⁸⁸Zr in the p1/2–g9/2 shell model with pairing and quadrupole forces, spin 2

⁸⁸Zr is modelled as two protons and ten neutrons outside an inert ⁷⁶Sr core, in the finite basis of the orbits 1p1/2 and 0g9/2 at ε = 0 and 0.9 MeV. They interact only through isovector pairing of time-reversed states, with G = 0.25 MeV (so that a J = 0 pair in one orbit gains (j + ½)G), and the force −0.025 MeV·(r₁r₂/b²)² P₂(cos θ₁₂) between distinct nucleons, for oscillator orbitals of length b. Bound E, the lowest of the 28 levels with spin I = 2 and either parity.

After allowing for any numerical error, bounds are rounded outwards (lower ones down, upper ones up). Gaps come from the printed numbers.

Diagonal elements of the interaction V, in MeV:
p1/2–p1/2, J = 0, 1: −0.25, 0
p1/2–g9/2, J = 4, 5: 0, 0 (T = 0) and 0, 0 (T = 1)
g9/2–g9/2, J = 0…9: −1.43, −0.16, −0.12, −0.06, −0.003, 0.05, 0.09, 0.09, 0.03, −0.10
Between J = 0 pairs in p1/2, g9/2, V ≈ [−0.25, −0.56; −0.56, −1.43].

Average over all determinants of protons (p1/2)², neutrons (p1/2)² (g9/2)⁸. Pair counts times means of the unrounded V, isospin 0 then 1, are 3·0 + 3·(−0.2500) for p1/2–p1/2 and 28·(−0.0074) for g9/2–g9/2, with a mean of 0 for the other 32 pairs. With Σε = 7.2, this centroid, taken without regard to spin, is 6.24.

H is the sum over 66 pairs of V + (ε₁ + ε₂)/11, whose lowest eigenvalues, with their (J, T), are at least −1.517 (0⁺, 1), −0.004 (0⁺, 1), −0.001 (1⁺, 0), 0.002 (1⁺, 0) and 0.044 (2⁺, 1). So E ≥ 66·(−1.517) ≥ −100.13. By Yang's bound one pair state holds at most 12·14/(2·24) = 7/2 pairs, so filling the multiplets gives E ≥ (21/2)·(−1.517) + (21/2)·(−0.004) + (21/2)·(−0.001) + (21/2)·0.002 + 24·0.044 ≥ −14.91.

Minimizing ⟨H⟩ over two-body density matrices that obey necessary conditions gives a lower bound. Coupled to good angular momentum, the matrix has 18 entries, with ⟨I²⟩ = 6 (which fixes the spin only on average) and ⟨T²⟩ ≥ 20. D, Q and G require ⟨O†O⟩ ≥ 0 for O = aa, a†a† and a†a, and T1 and T2 require ⟨O†O + OO†⟩ ≥ 0 for a†a†a† and a†a†a, in blocks labelled by the rank, parity and isospin of O. Where a row's optimum clearly violates a block not yet imposed, one is named. The last row gives up isospin averaging, to fix exactly Z = 2 valence protons.
conditions | blocks, largest size | E ≥ | gap | violated eigenvalue | time
D | 14, 2 | −48.97 | 3298% | G(1⁺, 0): −13 | 10 ms
DQ | 28, 2 | −45.06 | 3063% | G(1⁺, 0): −5.0 | 20 ms
DG | 38, 2 | 3.33 | 148% | Q(1⁺, 0): −0.039 | 30 ms
DQG | 52, 2 | 3.35 | 146% | T2(3/2⁺, 1/2): −0.32 | 40 ms
+T1 | 93, 5 | 3.95 | 110% | T2(11/2⁺, 1/2): −0.093 | 70 ms
+T2 | 140, 16 | 4.34 | 87% | – | 0.2 s
+sharp Z | 156, 32 | 4.43 | 81% | – | 0.5 s
From above, diagonalization in the better parity sector (176 states, 70 ms) gives 5.78. So 4.43 ≤ E ≤ 5.78 MeV, with the lower bound from the +sharp Z row, whose own certificate isn't printed. Gaps to that upper bound are shares of 1.66 MeV, the depth of V's lowest eigenvalue.

In the trial state, the DQG certificate's squares make up its gap of 2.43 MeV (G 94%, D 6%). Of its 24 G blocks, these matter most. Listed, from unrounded values, are the lowest eigenvalue at the DQ optimum, the MeV lost if the block is dropped, its squares' value in the trial state, and the main transitions in its leading square.
block | eigenvalue | loss | value | transitions
(3⁺, 0) | −2.51 | 1.3 | 0.24 | 100% g9/2→g9/2
(7⁺, 0) | −1.85 | 0.90 | 0.60 | 100% g9/2→g9/2
(5⁻, 0) | −3.06 | 0.70 | 0.08 | 85% g9/2→p1/2, 15% p1/2→g9/2
(1⁺, 0) | −5.00 | 0.64 | <0.001 | 97% p1/2→p1/2
(9⁺, 0) | −1.81 | 0.58 | 0.18 | 100% g9/2→g9/2
(4⁻, 0) | −3.06 | 0.56 | 0.06 | 85% g9/2→p1/2, 15% p1/2→g9/2
(5⁺, 0) | −2.26 | 0.53 | 0.33 | 100% g9/2→g9/2
(1⁺, 1) | −1.33 | 0.19 | 0.57 | 100% g9/2→g9/2

The orbits' occupations (uncertified), and the number of pairs in the fullest J = 0 isotriplet:
optimum | p1/2 | g9/2 | pairs
DQ | 2.00 | 10.00 | 34.08
DQG | 2.22 | 9.78 | 2.98
+T1 | 3.18 | 8.82 | 2.74
+T2 | 3.46 | 8.54 | 2.87
diagonalization | 3.45 | 8.55 | 2.58

With ⟨H⟩ ≤ 5.78 added, the last rung proves that the lowest state has, on average, 1.41 to 4.00 nucleons in p1/2 and 7.99 to 10.59 in g9/2.